Two protons and four neutrons in the 0f7/2 shell with a schematic force: bounds on the lowest I = 10, T = 1 level

Two protons and four neutrons occupy one j = 7/2 orbit, a finite basis of 16 states. In MeV,
H = −2 n₀ + 3 n₁ − n₂ + 3 n₄ − 3 n₅ − 2 n₆ + 3 n₇,
where n_J counts the pairs of angular momentum J = 0, …, 7 (isospin 1 for even J, 0 for odd). Bound E, the lowest of the seven levels with total spin I = 10 and isospin T = 1.

Bounds are rounded outwards (lower ones down, upper ones up), and the certificate's collected terms down. Gaps and percentages come from the printed numbers.

⟨H⟩ depends only on the mean n_J ≥ 0, so minimizing it under any conditions that every state obeys bounds E from below. There are 6·5/2 = 15 pairs, so E ≥ 15·(−3) = −45. Written as a sum over pairs, T² fixes Y = n₀ + n₂ + n₄ + n₆ at T(T + 1)/2 + 3·6·4/8 = 10. Likewise I² fixes X = 2 n₁ + 6 n₂ + 12 n₃ + 20 n₄ + 30 n₅ + 42 n₆ + 56 n₇ at I(I + 1) + 6·4·j(j + 1) = 110 + 378 = 488. These sum rules give −35.00, at n₀ = 41/21, n₅ = 5 and n₆ = 169/21.

The square of the rank-k multipole operator (k = 2, …, 7) can't be negative. Recoupled into pairs, it is G_k = 6 + 2 Σ R_k(J) n_J ≥ 0, with R_k(J) = −8(−1)^J{7/2 7/2 J; 7/2 7/2 k} (a 6j symbol). The isovector one (k ≥ 1) is G′_k = 18 + 2 (Σ_(J even) − 3 Σ_(J odd)) R_k(J) n_J ≥ 0. The SO(5) quasi-spin Casimir gives n₀ = [(6 − v)(16 − v)/4 + t(t + 1) − 2]/8 at seniority v and reduced isospin t. State counting allows (v, t) = (4, 1), (4, 0) and (6, 1), with n₀ = 3/4, 1/2 and 0, so n₀ ≤ 3/4.

Of these 14 inequalities the minimum violates three. Each step imposes the violated one that raises the bound most. Bounds come from the unrounded minima.
1. G₃ = 6 − (462 n₀ + 286 n₁ + 22 n₂ − 186 n₃ − 202 n₄ + 6 n₅ + 238 n₆ − 98 n₇)/231 is −6.33 there. Imposing G₃ ≥ 0 gives E ≥ −25.15, at n₂ = 11/9, n₄ = 19/11, n₅ = 5 and n₆ = 698/99. In its place, n₀ ≤ 3/4 would give −33.60 and G₂ (which was −0.70) would give −33.85.
2. G₂ = 6 + (210 n₀ + 170 n₁ + 98 n₂ + 10 n₃ − 70 n₄ − 110 n₅ − 70 n₆ + 98 n₇)/105 is −3.95 there. Imposing G₂ ≥ 0 gives E ≥ −22.14, at n₂ ≈ 2.46, n₄ ≈ 0.886, n₅ ≈ 4.00, n₆ ≈ 6.66 and n₇ ≈ 0.997. In its place, G′₄ (which was −0.51) would give −25.02.
Now all 14 hold. For a certificate, subtract the conditions with rounded multipliers, collect terms, and give all 15 pairs the lowest coefficient:
H ≥ H − 3.85 G₃ − 0.7616 G₂ − 3.304 (Y − 10) − 0.1061 (X − 488)
≥ 57.1472 + 0.8728 n₀ + 6.3214 n₁ − 5.2848 n₂ − 4.4458 n₃ − 5.2850 n₄ − 5.2852 n₅ − 5.2858 n₆ − 5.2858 n₇
≥ 57.1472 − 15·5.2858 ≥ −22.14.
Leaving out one group at a time, the linear program falls to −30.04 without the odd-rank G_k and to −25.02 without the even-rank G_k, and can spare seniority or the G′_k.

Trial states in this sector bound E from above. One of greatest G₂, with n_J ≈ 0.35, 0.48, 2.24, 0.47, 2.17, 0.86, 5.24, 3.19, gives E ≤ 1.50. The best I = 10, T = 1 vector in 17 determinants (7 ms), with n_J ≈ 0.20, 0.05, 1.68, 0.74, 2.14, 2.35, 5.98, 1.87, gives E ≤ −8.92. The best vector's excess of 13.22 MeV over −22.14 comes from the certificate's terms (multiplier times value in the unrounded state), led by 3.85·2.41 for G₃ (70%), 0.7616·1.99 for G₂ (11%), 6.1586·0.203 for n₀ (9%), 0.84·0.741 for n₃ (5%) and 11.6072·0.0473 for n₁ (4%). The other 1% is rounding.

For O of the form a†a†a† (T1) or a†a†a (T2), the three-body terms of O†O + OO† ≥ 0 cancel, which leaves 37 matrix conditions on the n_J, of size ≤ 8. Step 2 violates eleven, above all T2 at rank 1/2 and isospin 1/2. That one implies −55 n₀ − 97 n₁ + 6 n₂ + 205 n₃ + 102 n₄ − 33 n₅ − 52 n₆ + 43 n₇ ≥ 0, where step 2 has −330, and this cut alone gives −20.55. With all 37, a minimum (uncertified) has n_J ≈ 0.15, 0.00, 1.54, 0.89, 1.98, 2.59, 6.33, 1.52.
conditions | E ≥ | gap | time
sum rules | −35.00 | 269% | <1 ms
linear program | −22.14 | 136% | 1 ms
+ T1 | −21.83 | 133% | 20 ms
+ T2 | −11.77 | 29% | 50 ms
Gaps to the upper bound are shares of the 9.69 MeV of binding below 0.77, the mean energy of all T = 1 states. So −11.77 ≤ E ≤ −8.92 MeV, with the lower bound from the T2 row, whose own certificate isn't printed.

For 6 nucleons and I = 10, each isospin has its own value of Y, and so its own two lower bounds and upper bound:
T | levels | linear program | + T1, T2 | E ≤
0 | 4 | −25.21 | −13.92 | −6.27
1 | 7 | −22.14 | −11.77 | −8.92
2 | 1 | −13.99 | −7.43 | −1.55
The best trial state has T = 1, but these figures don't exclude T = 0 as the lowest.